The order of the levels of a Woods–Saxon model of the neutrons in ¹⁴⁰Ce

In the continuum in three dimensions, H = −21∇² + V(r), in MeV and fm, with V(r) = −45/(1 + e^(1.5(r − 6.6))). The spin–orbit term −0.7(ℓ·s)V′/r is added. The parameters are round model values. A level's label starts with its number of radial nodes plus one. In what order do the bound levels come, as 82 spin-½ particles fill them, and how short a proof does each step have?

Bounds are rounded outwards (lower ones down, upper ones up), and each staircase's heights away from the curve that it bounds, sometimes with an extra margin. Gaps between levels come from the printed numbers.

At a fixed energy ε, the reduced radial function obeys w″ = Qw, with Q = ℓ(ℓ + 1)/r² + (U − ε)/21 and U the whole potential. By Sturm's theorem its zeros count the sector's levels below ε, and raising Q can only remove zeros. So a staircase above Q can prove that one level is below ε, and a staircase below Q that the next is above. The table lists consecutive levels from a validated integration, leaving out the deepest, with the running number of states. It then gives the gap to the next level, between the middles of their intervals and relative to the lower one's binding energy, a separating ε, and the fewest steps found for the two staircases, with at most 60 each and round radii.

level | E between | states | gap | ε | steps
2p1/2 | −18.09 and −18.08 | 40 | 11% | −17.1 | 46 + 20
1g9/2 | −16.03 and −16.02 | 50 | 26% | −14 | 14 + 9
1g7/2 | −11.895 and −11.894 | 58 | 1.8% | – | none found
2d5/2 | −11.679 and −11.678 | 64 | 16% | −10.7 | 49 + 20
3s1/2 | −9.815 and −9.814 | 66 | 1.5% | – | none found
2d3/2 | −9.663 and −9.662 | 70 | 8.8% | – | none found
1h11/2 | −8.808 and −8.807 | 82 | 51% | −7 | 16 + 16
2f7/2 | −4.323 and −4.322 | 90 | 31% | – | none found
1h9/2 | −2.993 and −2.992 | 100 | 10% | – | none found
3p3/2 | −2.683 and −2.682 | 104 | – | – | –
In this model the 82 particles close the 1h11/2 shell, at least 4.48 below 2f7/2.

Two of these pairs of staircases are written out below. On a step of height ±k², let a be k times its length. Then y = w′/w becomes k(y + k tanh a)/(k + y tanh a) for +k², and k(y − k tan a)/(k + y tan a) for −k². w starts at zero, and the last step adds a zero if it's entered with y < −k. A wall is an infinitely high step, which starts w at zero or ends the count. Each row gives the radius where a step ends, its height (proved in interval arithmetic), a, the new y and the zeros so far. The proof itself uses unrounded a and y.

For 1g9/2 < −14, ℓ = 4 and ℓ·s = 2, and a staircase above Q must give at least one zero:
r | height | a | y | zeros
2.1 | wall | – | ∞ | 0
2.9 | 3.059 | 1.399 | 1.976 | 0
3.4 | 0.905 | 0.4757 | 1.249 | 0
3.8 | 0.261 | 0.2044 | 0.9056 | 0
4.2 | −0.076 | 0.1103 | 0.6417 | 0
4.5 | −0.313 | 0.1678 | 0.4579 | 0
4.9 | −0.439 | 0.2650 | 0.2341 | 0
5.7 | −0.548 | 0.5922 | −0.2176 | 0
6 | −0.455 | 0.2024 | −0.3812 | 0
6.3 | −0.307 | 0.1662 | −0.5360 | 0
6.6 | −0.116 | 0.1022 | −0.6808 | 0
7 | 0.169 | 0.1644 | −0.8408 | 0
7.6 | 0.534 | 0.4385 | −1.026 | 0
∞ | 0.856 | – | k ≈ 0.9252 | 1

For 1g7/2 > −14, ℓ = 4 and ℓ·s = −5/2, and a staircase below Q must give no zeros:
r | height | a | y | zeros
2.7 | 1.279 | 3.054 | 1.136 | 0
3.3 | 0.387 | 0.3733 | 0.8222 | 0
3.8 | −0.038 | 0.09747 | 0.5686 | 0
4.2 | −0.251 | 0.2004 | 0.3794 | 0
5.7 | −0.413 | 0.9640 | −0.2953 | 0
6.1 | −0.259 | 0.2036 | −0.4548 | 0
6.5 | −0.051 | 0.09033 | −0.5813 | 0
7.1 | 0.203 | 0.2703 | −0.7010 | 0
∞ | 0.548 | – | k ≈ 0.7403 | 0

For 1h11/2 < −7, ℓ = 5 and ℓ·s = 5/2, and a staircase above Q must give at least one zero:
r | height | a | y | zeros
2.35 | wall | – | ∞ | 0
3.1 | 3.623 | 1.428 | 2.136 | 0
3.6 | 1.315 | 0.5734 | 1.390 | 0
4 | 0.512 | 0.2862 | 1.031 | 0
4.3 | 0.081 | 0.08538 | 0.8064 | 0
4.6 | −0.16 | 0.1200 | 0.6099 | 0
4.9 | −0.345 | 0.1762 | 0.4265 | 0
5.2 | −0.481 | 0.2081 | 0.2479 | 0
5.9 | −0.571 | 0.5290 | −0.1626 | 0
6.2 | −0.477 | 0.2072 | −0.3238 | 0
6.4 | −0.38 | 0.1233 | −0.4281 | 0
6.7 | −0.198 | 0.1335 | −0.5602 | 0
7 | 0.003 | 0.01643 | −0.6723 | 0
7.4 | 0.25 | 0.2000 | −0.7808 | 0
8 | 0.5 | 0.4243 | −0.8922 | 0
∞ | 0.634 | – | k ≈ 0.7962 | 1

For 2f7/2 > −7, ℓ = 3 and ℓ·s = 3/2, and a staircase below Q must give at most one zero:
r | height | a | y | zeros
1.8 | 1.89 | 2.475 | 1.394 | 0
2.25 | 0.56 | 0.3367 | 1.020 | 0
2.65 | −0.1 | 0.1265 | 0.6949 | 0
2.95 | −0.43 | 0.1967 | 0.4658 | 0
3.3 | −0.7 | 0.2928 | 0.1829 | 0
3.7 | −0.92 | 0.3837 | −0.1897 | 0
4.1 | −1.07 | 0.4138 | −0.7003 | 0
5.9 | −1.21 | 1.980 | 0.7440 | 1
6.2 | −1.02 | 0.3030 | 0.3481 | 1
6.5 | −0.87 | 0.2798 | 0.07230 | 1
6.8 | −0.67 | 0.2456 | −0.1300 | 1
7.1 | −0.45 | 0.2012 | −0.2778 | 1
7.4 | −0.22 | 0.1407 | −0.3758 | 1
7.8 | −0.03 | 0.06928 | −0.4565 | 1
8.4 | 0.17 | 0.2474 | −0.4874 | 1
∞ | 0.33 | – | k ≈ 0.5745 | 1